Order of two Bloch levels at Γ in a hexagonal lattice with space group P6/mcc

A particle in the infinite continuum has H = −∇² + V, with

V = −0.3 C₁ + 0.2 C₂ + 0.1 C₃
C₁ = cos(2x − y) + cos(x − 2y) + cos(x + y)
C₂ = cos 2x + cos 2y + cos(2x − 2y)
C₃ = [cos(3x − 2y) − cos(3x − y) − cos(2x − 3y) + cos(2x + y) + cos(x − 3y) − cos(x + 2y)] cos z

The coordinates are the phases bᵢ·r of the cell's reciprocal basis, so ∇² = ∂x² + ∂x∂y + ∂y² + 1.5∂z², with energies in units of ħ²b₁²/2m. Reciprocal vectors G = (h, j, l) have integer entries, and |G|² = h² + hj + j² + 1.5l².

At Bloch vector k = (0, 0, 0), sector A is even under (x, y, z) → (−x + y, y, z + π) and (−y, x − y, −z), and odd under (−x, −x + y, z + π). Sector B is even under (x, y, −z) and (y, x, z + π), and odd under (−y, −x, z + π). Bound their lowest levels, E_A and E_B, and Δ = E_B − E_A.

Bounds and percentage ranges are rounded outwards (lower limits down, upper ones up), and each term in a sum's upper bound is rounded up. Percentages and bounds on Δ come from the printed numbers.

Term by term V ≥ −(0.3×3 + 0.2×3 + 0.1×6) = −2.1, and subdividing the cell proves V ≥ v = −1.21.

Sector A has symmetrized waves of kinetic energy 1, 4, 4.5, …, of which eight are needed.

function | kinetic energy t | mean square
f₁ = sin x − sin y − sin(x − y) | 1 | 3/2
f₂ = sin 2x − sin 2y − sin(2x − 2y) | 4 | 3/2
f₃ = [sin(2x − y) − sin(x − 2y) − sin(x + y)] cos z | 4.5 | 3/4
f₄ = sin(3x − 2y) − sin(3x − y) + sin(2x − 3y) − sin(2x + y) − sin(x − 3y) + sin(x + 2y) | 7 | 3
f₅ = [sin(3x − 2y) + sin(3x − y) − sin(2x − 3y) − sin(2x + y) − sin(x − 3y) − sin(x + 2y)] cos z | 8.5 | 3/2
f₆ = sin 3x − sin 3y − sin(3x − 3y) | 9 | 3/2
f₇ = [sin(4x − 2y) − sin(2x − 4y) − sin(2x + 2y)] cos z | 13.5 | 3/4
f₈ = [sin(4x − 3y) + sin(4x − y) − sin(3x − 4y) − sin(3x + y) − sin(x − 4y) − sin(x + 3y)] cos z | 14.5 | 3/2

C₁f₁ = f₁ − f₂ − (1/2) f₄
C₂f₁ = −(1/2) f₁ + (1/2) f₄ + (1/2) f₆
C₃f₁ = f₃ − (1/2) f₅ + f₇ − (1/2) f₈
Vf₁ = −0.4 f₁ + 0.3 f₂ + 0.1 f₃ + 0.25 f₄ − 0.05 f₅ + 0.1 f₆ + 0.1 f₇ − 0.05 f₈

So f₁ has energy θ = 1 − 0.4 = 0.6, and squared couplings (after normalization) w₂ = 0.3² = 0.09, w₃ = 0.1²/2 = 0.005, w₄ = 0.25²×2 = 0.125, w₅ = 0.05² = 0.0025, w₆ = 0.1² = 0.01, w₇ = 0.1²/2 = 0.005 and w₈ = 0.05² = 0.0025. Orthogonal to f₁, H ≥ t + v ≥ 4 − 1.21 = 2.79. By the Schur complement, any E below 2.79 with Σ w/(t + v − E) ≤ θ − E is a lower bound. At E = 0.531 the sum is 0.09/2.259 + 0.005/2.759 + 0.125/5.259 + 0.0025/6.759 + 0.01/7.259 + 0.005/11.759 + 0.0025/12.759 ≤ 0.0399 + 0.0019 + 0.0238 + 0.0004 + 0.0014 + 0.0005 + 0.0002 = 0.0681, and θ − E = 0.069, so E_A ≥ 0.531. Temple's inequality, with variance Σw = 0.24 and the second level at least 2.79, gives 0.6 − 0.24/2.19 ≥ 0.490. V averages −0.2 in f₂, so f₁ + u f₂ has energy (0.6 + 0.6 u + 3.8 u²)/(1 + u²), and u = −0.093 gives E_A ≤ 0.573.

Sector B starts at t = 1, 2.5, 2.5, …, of which 16 are needed.

function | t | mean square
g₁ = sin x + sin y | 1 | 1
g₂ = sin 2x + sin 2y | 4 | 1
g₃ = sin(2x − y) cos z + sin(x − 2y) cos z | 4.5 | 1/2
g₄ = sin 2x cos z − sin 2y cos z | 5.5 | 1/2
g₅ = sin(2x − 2y) cos z | 5.5 | 1/4
g₆ = sin(3x − y) − sin(x − 3y) | 7 | 1
g₇ = sin(3x − 2y) − sin(2x − 3y) | 7 | 1
g₈ = sin(2x + y) + sin(x + 2y) | 7 | 1
g₉ = sin(3x − y) cos z + sin(x − 3y) cos z | 8.5 | 1/2
g₁₀ = sin(3x − 2y) cos z + sin(2x − 3y) cos z | 8.5 | 1/2
g₁₁ = sin 3x + sin 3y | 9 | 1
g₁₂ = sin 3x cos z − sin 3y cos z | 10.5 | 1/2
g₁₃ = sin(3x − 3y) cos z | 10.5 | 1/4
g₁₄ = sin(4x − 2y) cos z + sin(2x − 4y) cos z | 13.5 | 1/2
g₁₅ = sin(4x − y) cos z + sin(x − 4y) cos z | 14.5 | 1/2
g₁₆ = sin(3x + y) cos z − sin(x + 3y) cos z | 14.5 | 1/2

C₁g₁ = −(1/2) g₁ + (1/2) g₂ + (1/2) g₆ + (1/2) g₈
C₂g₁ = −(1/2) g₁ + (1/2) g₇ + (1/2) g₈ + (1/2) g₁₁
C₃g₁ = (1/2) g₃ − (1/2) g₄ − g₅ + (1/2) g₉ + (1/2) g₁₀ − (1/2) g₁₂ − g₁₃ + (1/2) g₁₄ − (1/2) g₁₅ + (1/2) g₁₆
Vg₁ = 0.05 g₁ − 0.15 g₂ + 0.05 g₃ − 0.05 g₄ − 0.1 g₅ − 0.15 g₆ + 0.1 g₇ − 0.05 g₈ + 0.05 g₉ + 0.05 g₁₀ + 0.1 g₁₁ − 0.05 g₁₂ − 0.1 g₁₃ + 0.05 g₁₄ − 0.05 g₁₅ + 0.05 g₁₆

Here θ = 1 + 0.05 = 1.05, and w₂ = 0.15² = 0.0225, w₃ = 0.05²/2 = 0.00125, w₄ = 0.05²/2 = 0.00125, w₅ = 0.1²/4 = 0.0025, w₆ = 0.15² = 0.0225, w₇ = 0.1² = 0.01, w₈ = 0.05² = 0.0025, w₉ = 0.05²/2 = 0.00125, w₁₀ = 0.05²/2 = 0.00125, w₁₁ = 0.1² = 0.01, w₁₂ = 0.05²/2 = 0.00125, w₁₃ = 0.1²/4 = 0.0025, w₁₄ = 0.05²/2 = 0.00125, w₁₅ = 0.05²/2 = 0.00125 and w₁₆ = 0.05²/2 = 0.00125. E must stay below 2.5 − 1.21 = 1.29. At E = 1.025 the sum is 0.0225/1.765 + 0.00125/2.265 + 0.00375/3.265 + 0.035/4.765 + 0.0025/6.265 + 0.01/6.765 + 0.00375/8.265 + 0.00125/11.265 + 0.0025/12.265 ≤ 0.0128 + 0.0006 + 0.0012 + 0.0074 + 0.0004 + 0.0015 + 0.0005 + 0.0002 + 0.0003 = 0.0249, and θ − E = 0.025, so E_B ≥ 1.025. Temple's inequality, with variance Σw = 0.0825, gives 1.05 − 0.0825/0.24 ≥ 0.706. V averages 0.1 in g₂, so g₁ + u g₂ has energy (1.05 − 0.3 u + 4.1 u²)/(1 + u²), and u = 0.049 gives E_B ≤ 1.043.

So far 0.452 ≤ Δ ≤ 0.512, which already puts A lower. Now let P project on a sector's n functions of least kinetic energy, listed above or not. Ritz's upper bound ignores the rest. Schur's lower bound keeps the couplings to them, but lowers V to −1.21 among them. Aronszajn's lowers W = V + 1.21 ≥ 0 to WP(PWP)⁻¹PW, and also bounds the second level, which Temple's inequality needs.

sector | n | Ritz (upper) | Schur | Aronszajn | Temple | (upper − best lower)/splitting | time
A | 1 | 0.600 | 0.532 | 0.537 | 0.496 | 13% | 4 ms
A | 3 | 0.572 | 0.542 | 0.544 | 0.522 | 5.8% | 4 ms
A | 7 | 0.54808 | 0.54730 | 0.54731 | 0.54519 | 0.16% | 4 ms
A | 17 | 0.5473871 | 0.5473797 | 0.5473797 | 0.5473400 | 0.0015% | 5 ms
B | 1 | 1.050 | 1.025 | 1.026 | 0.706 | 4.9% | 5 ms
B | 3 | 1.050 | 1.025 | 1.026 | 0.936 | 4.9% | 5 ms
B | 7 | 1.043 | 1.031 | 1.031 | 0.984 | 2.5% | 5 ms
B | 16 | 1.0354 | 1.0331 | 1.0332 | 1.0183 | 0.45% | 6 ms
B | 36 | 1.0335092 | 1.0335017 | 1.0335017 | 1.0333753 | 0.0015% | 10 ms

Hence 0.4861146 ≤ Δ ≤ 0.4861295, and A is lower. Among all the levels at this k (uncertified), E_A is band 2 and E_B is shared by bands 4 and 5.

First-order perturbation theory gives Δ = 0.45. Second order gives 0.6 − 0.09/3 − 0.005/3.5 − 0.125/6 − 0.0025/7.5 − 0.01/8 − 0.005/12.5 − 0.0025/13.5 ≈ 0.545570 for A, which is provably too low, by about 0.37% of |Δ|. For B it gives 1.05 − 0.0225/3 − 0.00125/3.5 − 0.00375/4.5 − 0.035/6 − 0.0025/7.5 − 0.01/8 − 0.00375/9.5 − 0.00125/12.5 − 0.0025/13.5 ≈ 1.033213, which is provably too low, by 0.059% to 0.061% of |Δ|.

Against E_A ≈ 0.5473801 (from a more precise calculation), at n = 7 the Ritz value, 0.5480789, is 0.0006988 too high and the Schur bound, 0.5473095, is 0.0000706 too low. The omitted part of the state has mean kinetic energy 14 and mean potential 0.003 (uncertified), where the bound assumes −1.21. Giving every omitted function the least of their kinetic energies, 10, makes the Schur bound 0.5469387, which multiplies its error by 6.3. Using the floor −2.1 instead makes the Schur bound 0.5472484, which multiplies its error by 1.9.